Stark shift of 2,3-dihydrothiophene at 150 kV/cm

Treat 2,3-dihydrothiophene (SMILES C1=CSCC1), in one puckered conformation, as a rigid rotor with principal axes a, b and c, ignoring nuclear spin and any torsion or inversion (whose tunnelling can average away a component of a real dipole). Its calculated dipole (B3LYP/def2-SVPD) is 1.57 D along the a axis, 0.46 D along the b axis and 0.16 D along the c axis. With no angular momentum about the field, a state is a function of the field's direction n = (x, y, z) in the frame (a, b, c). In GHz, with its rounded rotational constants, a coupling of 0.5034 per D·kV/cm and L = −i n×∇ on the unit sphere,

H = 6.8 L_x² + 4.63 L_y² + 2.9 L_z² − 119x − 35y − 12z.

Bound its lowest eigenvalue E, and how well 150 kV/cm orients the dipole. All claims are about this model, not about experiment.

Bounds, including derived ones and any figure marked "at least", are rounded outwards (lower ones down, upper ones up), and the field term's minimum is rounded down. Gaps and percentages come from the printed bounds.

The field term alone gives E ≥ −124.620. To use the kinetic energy, take Barta's bound E ≥ min Hψ/ψ with ψ = exp(k·n). The linear part of this local energy is (7.53k_x − 119)x + (9.7k_y − 35)y + (11.43k_z − 12)z, and the rest is −6.8(n×k)_x² − 4.63(n×k)_y² − 2.9(n×k)_z². Cancelling the linear part, with k ≈ (15.8, 3.61, 1.05), proves E ≥ −1251, worse than before. The better choice k = (3.27, 0.9, 0.297) has

Hψ/ψ ≈ −94.377x − 26.27y − 8.605z − 2.757x² + 17.069xy + 8.993xz − 31.609y² + 3.635yz − 55.016z².

Add 55.48(x² + y² + z² − 1), which is zero, and complete the squares:

52.72(x + 0.1619y + 0.08529z − 0.895)² + 22.49(y + 0.04846z − 0.2444)² + 0.02756(z − 0.4249)² − 99.063.

Done in exact fractions, this gives E ≥ −99.07.

From above, k = (3.9, 1.07, 0.35) has |⟨n⟩| = coth 2|k| − 1/(2|k|) = 0.876824, with |k| = 4.05924, and energy (0.876824/4.05924)(3.765·3.9² + 4.85·1.07² + 5.715·0.35² − 119·3.9 − 35·1.07 − 12·0.35). Hence E ≤ −95.52.

For a convergent ladder, keep the spherical harmonics up to J, and within the rest replace the field term by its minimum, about −124.620. That lowers H and leaves only shell J + 1 coupled; higher shells lie above 2.9(J + 2)(J + 3) − 124.620. At J = 0 the coupled levels solve E = −119²/[3(−117.1 − E)] − 35²/[3(−114.9 − E)] − 12²/[3(−113.2 − E)], and the bound is the least of all these.

J | lower | Ritz (upper) | gap/|E| | time
0 | −152 | 0 | 159% | 4 ms
1 | −140 | −68 | 75% | 5 ms
2 | −122 | −88 | 36% | 5 ms
3 | −102.9 | −94.0 | 9.3% | 6 ms
4 | −96.19 | −95.44 | 0.78% | 6 ms
5 | −95.705 | −95.655 | 0.052% | 9 ms
6 | −95.6792 | −95.6766 | 0.0027% | 10 ms
7 | −95.678081 | −95.677982 | 0.00010% | 10 ms
8 | −95.678045 | −95.678042 | 3.1×10⁻⁶% | 20 ms

So the exponentials miss E by 3.5% from below and 0.17% from above, and the ladder passes them at J = 4 and J = 5. Second-order perturbation theory, −(119²/7.53 + 35²/9.7 + 12²/11.43)/3 = −673, is too low by at least 570. Harmonic libration about the field, with quanta 27.04 and 34.60, gives half their sum less 124.620, or −93.8, too high by at least 1.8. Taken alone, the dipole along a gives [−91.082, −91.081], the dipole along b gives [−19.213, −19.212] and the dipole along c gives [−3.4660, −3.4659]; their sum is too low by at least 18.

E is concave in the field, and its slope against the relative field is −√(119² + 35² + 12²)⟨cos⟩, for the angle between dipole and field. At 148.5 and 151.5 kV/cm it is at least −94.58664 and −96.77023, against at most −95.67804 midway. So (−94.58664 + 95.67804)/0.01 ≤ √(119² + 35² + 12²)⟨cos⟩ ≤ (−95.67804 + 96.77023)/0.01, and for 2,3-dihydrothiophene ⟨cos⟩ lies in [0.87578, 0.87643]. The last Ritz state has ⟨n⟩ = (0.842, 0.232, 0.075), uncertified, for a dipole along (0.955, 0.281, 0.096). The next eigenvalue of this H, 7.53 above E without a field, lies in [−65.57031, −65.57023] by the last row's matrices, which is 30.1077 to 30.1079 above it.

Gaps and ratios use the printed bounds unless stated. Intermediate decimals and uncertified values are each rounded from full precision. The comparisons with E use the table's best bounds, which are tighter than the worked exponentials'.